A vacancy with 15 nuclei, in a field

An electron spin 1/2 has H = 400 Sᶻ + Σ A S·I (model values, MHz) with 3 × ¹⁴N (I = 1, A = 60), 6 × ¹⁴N (I = 1, A = 20), 3 × ¹¹B (I = 3/2, A = 15) and 3 × ¹¹B (I = 3/2, A = 8). Bound the lowest energy E at M = Sᶻ + Σ Iᶻ = −15/2, −1/2 and 11/2.

Bounds are rounded outwards (lower ones down, upper ones up), and the pieces' minima and the coefficients in Hψ/ψ are rounded down. Gains and percentages come from the printed bounds.

A star of bonds has no sign problem, so by Perron–Frobenius each group's total spin K is maximal in the lowest state, K = (3, 6, 9/2, 9/2). Give each a piece A S·K + βSᶻ − μm, with m = Sᶻ + Kᶻ. These sum to H − μM if Σβ = 400 + 3μ, and then E ≥ μM + the sum of their minima. Their lower Breit–Rabi levels are −A/4 − μm − ½√(A²(K+½)² + 2Aβm + β²), or AK/2 ± β/2 − μm in the stretched states m = ±(K+½). With μ = 0, β = (239, 72, 58, 31) gives E ≥ −222.919 − 102.371 − 66.895 − 35.709 = −427.894 at every M.

Barta's bound is E ≥ min Hψ/ψ for any ψ > 0, with the off-diagonal elements made negative. View a group as 2K qubits with n up, and take ψ = Π zⁿ. To the diagonal energy, flip-flops add −Σ|A|z(2K − n)/2 with the electron up, and −Σ|A|n/(2z) with it down.

M = −15/2. The basis state Sᶻ = −1/2, Kᶻ = (3, −1, −9/2, −9/2) gives E ≤ −(400 + 60×3 − 20×1 − 15×9/2 − 8×9/2)/2 = −228.25. With μ = −10 the minima are:
  A = 60, β = 82, at m = 1/2: −15 + 5 − ½√(210² + 4920 + 82²) ≥ −128.051
  A = 20, β = 145, at m = −5/2: −5 − 25 − ½√(130² − 14500 + 145²) ≥ −106.527
  A = 15, β = 93, at m = −3: −3.75 − 30 − ½√(75² − 8370 + 93²) ≥ −72.169
  A = 8, β = 50, at m = −5 (stretched): 18 − 25 − 50 ≥ −57.000
So E ≥ −128.051 − 106.527 − 72.169 − 57.000 + 75 = −288.747. With z = (1.6, 0.93, 0.57, 1), Hψ/ψ is at least:
  electron up, Σn = 10: −475.825 + 78n₁ + 19.3n₂ + 11.775n₃ + 8n₄, least at (0, 0, 1, 9): −392.05
  electron down, Σn = 11: 1.75 − 48.75n₁ − 20.753n₂ − 20.658n₃ − 8n₄, least at (6, 5, 0, 0): −394.515
So E ≥ −394.515 by Barta. Diagonalizing 585 states certifies [−268.69, −268.68], with ⟨Kᶻ⟩ ≈ (1.79, −1.79, −2.92, −4.21).

M = −1/2. The basis state Sᶻ = −1/2, Kᶻ = (3, 6, −9/2, −9/2) gives E ≤ −(400 + 60×3 + 20×6 − 15×9/2 − 8×9/2)/2 = −298.25. With μ = −7 the minima are:
  A = 60, β = 58, at m = 5/2: −15 + 17.5 − ½√(210² + 17400 + 58²) ≥ −124.843
  A = 20, β = 148, at m = 3/2: −5 + 10.5 − ½√(130² + 8880 + 148²) ≥ −103.684
  A = 15, β = 110, at m = −1: −3.75 − 7 − ½√(75² − 3300 + 110²) ≥ −70.803
  A = 8, β = 63, at m = −4: −2 − 28 − ½√(40² − 4032 + 63²) ≥ −49.603
So E ≥ −124.843 − 103.684 − 70.803 − 49.603 + 3.5 = −345.433. With z = (1.8, 1.8, 0.94, 1), Hψ/ψ is at least:
  electron up, Σn = 17: −641.2 + 84n₁ + 28n₂ + 14.55n₃ + 8n₄, least at (0, 0, 8, 9): −452.8
  electron down, Σn = 18: 1.75 − 46.667n₁ − 15.556n₂ − 15.479n₃ − 8n₄, least at (6, 12, 0, 0): −464.924
So E ≥ −464.924 by Barta. Diagonalizing 1169 states certifies [−323.82, −323.81], with ⟨Kᶻ⟩ ≈ (2.39, 2.08, −0.61, −3.94).

M = 11/2. The basis state Sᶻ = −1/2, Kᶻ = (3, 6, 3/2, −9/2) gives E ≤ −(400 + 60×3 + 20×6 + 15×3/2 − 8×9/2)/2 = −343.25. With μ = −5.3 the minima are:
  A = 60, β = 94, at m = 5/2: −15 + 13.25 − ½√(210² + 28200 + 94²) ≥ −144.172
  A = 20, β = 113.1, at m = 7/2: −5 + 18.55 − ½√(130² + 15834 + 113.1²) ≥ −93.134
  A = 15, β = 100, at m = 1: −3.75 + 5.3 − ½√(75² + 3000 + 100²) ≥ −66.687
  A = 8, β = 77, at m = −3: −2 − 15.9 − ½√(40² − 3696 + 77²) ≥ −48.856
So E ≥ −144.172 − 93.134 − 66.687 − 48.856 − 29.15 = −381.999. With z = (2.2, 3.2, 4.6, 1), Hψ/ψ is at least:
  electron up, Σn = 23: −1128.25 + 96n₁ + 42n₂ + 42n₃ + 8n₄, least at (0, 12, 2, 9): −468.25
  electron down, Σn = 24: 1.75 − 43.637n₁ − 13.125n₂ − 9.131n₃ − 8n₄, least at (6, 12, 6, 0): −472.358
So E ≥ −472.358 by Barta. Diagonalizing 814 states certifies [−360.69, −360.68], with ⟨Kᶻ⟩ ≈ (2.76, 4.63, 2.31, −3.74).

Each bound's distance from the upper end of E's enclosure, relative to that end's gain below the basis state. The last two bounds optimize a log ψ that is quadratic in the n's:
M | gain | pieces | Barta | quadratic, lower | quadratic, upper
−15/2 | 40.43 | 50% | 311% | −275.54 (17%) | −268.52 (0.40%)
−1/2 | 25.56 | 85% | 552% | −331.16 (29%) | −323.65 (0.63%)
11/2 | 17.43 | 122% | 641% | −368.88 (47%) | −360.51 (0.98%)